Sum-rule bounds on the π polarizability of divinylamine

Divinylamine, C₄H₇N, is the planar all-trans zigzag CH₂–CH–NH–CH–CH₂, numbered 1 to 5 in that order. Its chain bonds lie in the yz plane at ±30° to +y, with the even atoms towards +z, and all its angles are 120°. Its bonds, and their symmetric copies, are C1–C2 = 1.35, C2–N3 = 1.39, C–H = 1.09 and N–H = 1.01 Å. Ĥ is the Coulomb Hamiltonian of 6 π electrons (32 more are frozen) in 5 orbitals: π₁² π₂² π₃² of Hartree–Fock (RHF) in cc-pVDZ, and the 2 virtual π combinations closest to the STO-3G space. Its rounded integrals define a finite-basis problem, not the continuum one. Energies are in Eh, with totals counted from E(RHF) = −209.957 Eh. The Fock levels are π₁ −0.544 (58% on N3), π₂ −0.378 (26% each on C1 and C5), π₃ −0.279, π₄ 0.274 (26% each on C2 and C4) and π₅ 0.342 (27% each on C2 and C4). Percentages are uncertified weights of orbitals on atoms and, below, of vectors in excitations i → a of the RHF determinant (only the largest are listed).

ψ is the lowest of 28 ¹A₁ states (in C₂v). An excited state n, at ω above it, has strength s = |⟨n|Y|ψ⟩|², where Y sums the electrons' coordinates. Bound α_yy = 2Σs/ω, and likewise α_zz, in atomic units, from the sums m_k = Σsωᵏ, which are expectation values in ψ, and a sharp floor under ω. Bounds are rounded outwards. Widths are taken from the printed bounds; other table entries, intermediate steps and diagnostics use unrounded values.

Y takes ψ into 22 excited ¹B₂ states, as 84% π₃ → π₄ and 11% π₂ → π₅. The lowest (88% π₃ → π₄) has ω ≥ Δ = 0.364. Both ψ and Δ come from an untimed diagonalization, and are then verified. The sums are m₀ = 5.26328, m₁ = 1.97761, m₂ = 0.756952 and m₃ = 0.299716. Putting every ω at Δ gives Unsöld's α_yy ≤ 2m₀/Δ = 10.527/0.364 ≈ 29.0. The mean is a₁ = m₁/m₀ = 0.37574, so by convexity α_yy ≥ 10.527/0.37574 ≈ 28.01. With the variance b₁² = m₂/m₀ − a₁² ≈ 0.00264, the worst case is a 2×2 matrix with elements a₁, b₁ and a* that has one level at Δ. That needs a* = 0.364 + 0.00264/(0.37574 − 0.364) ≈ 0.5889, so α_yy ≤ 10.527/(0.37574 − 0.00264/0.5889) ≈ 28.36. From m₃ the true element is a₂ ≈ 0.7257, and 10.527/(0.37574 − 0.00264/0.7257) > 28.289 is a lower bound again. In general the sums through m_2k fix k Lanczos steps, and α_yy = 2m₀/(a₁ − b₁²/(a₂ − b₂²/…)). As the derivatives of 1/ω alternate in sign, this is too low when cut off after a_k (Gauss), and too high when closed by the a* that puts a pole at Δ (Radau):
k | a_k | b_k | a* | α_yy ≥ | ≤ | width/middle
1 | 0.3757 | 0.05138 | 0.5889 | 28.01 | 28.36 | 1.2%
2 | 0.7257 | 0.2853 | 0.9588 | 28.289 | 28.327 | 0.13%
3 | 1.179 | 0.3411 | 0.8934 | 28.3187 | 28.3229 | 0.015%

The 3 steps take <0.1 ms. At k = 2, Gauss puts the rounded strengths 5.157 at 0.368 and 0.107 at 0.733, and Radau 4.946 at 0.364, 0.310 at 0.545 and 0.007 at 1.151. The uncertified spectrum's main lines are 4.94 at 0.364 (88% π₃ → π₄) and 0.253 at 0.515 (79% π₂ → π₅). Radau's pole at Δ gives 96% of its bound, and the real level 96% of α_yy. The upper side has 11% of the unrounded slack. The oscillator strengths sum to 2m₁ = 3.96, against 6 active electrons.

Z takes ψ into 27 excited ¹A₁ states, as 44% π₁ → π₅, 42% π₂ → π₄ and 9.6% π₃ → π₅. The lowest (36% π₃ → π₅) has ω ≥ Δ = 0.380. Here m₀ = 1.186, so α_zz ≤ 2.372/0.380 ≈ 6.25, and then:
k | a_k | b_k | a* | α_zz ≥ | ≤ | width/middle
1 | 0.5531 | 0.09272 | 0.4297 | 4.28 | 4.45 | 3.9%
2 | 0.7352 | 0.2750 | 0.6275 | 4.381 | 4.400 | 0.43%
3 | 1.251 | 0.3657 | 0.5946 | 4.3895 | 4.3917 | 0.050%

By each table's last row, the difference α_yy − α_zz lies in [23.9270, 23.9334], and its sign is settled at k = 1. At a frequency ν < 0.364, 2/ω becomes 1/(ω − ν) + 1/(ω + ν). At k = 3, the ν² coefficient of α_yy lies in [208.43, 208.77], and α_yy(ν) in:
ν | k = 1 | k = 2 | k = 3
0.11 | [30.64, 31.15] | [31.037, 31.106] | [31.0902, 31.0998]
0.22 | [42.6, 44.4] | [43.84, 44.19] | [44.093, 44.163]
0.33 | [122, 156] | [142, 155] | [149.9, 154.1]

Changing C2–N3 from 1.39 Å, with new orbitals:
C2–N3 | Δ | m₀ | a₁ | b₁ | α_yy at k = 1 | at k = 3
1.20 Å | 0.341 | 6.309 | 0.3467 | 0.0482 | [36.39, 36.73] | [36.6832, 36.6888]
1.50 Å | 0.376 | 4.740 | 0.3944 | 0.0539 | [24.03, 24.38] | [24.3404, 24.3438]
1.70 Å | 0.396 | 4.022 | 0.4254 | 0.0532 | [18.90, 19.17] | [19.1556, 19.1571]

So α_yy falls at each step from 1.20 Å to 1.70 Å.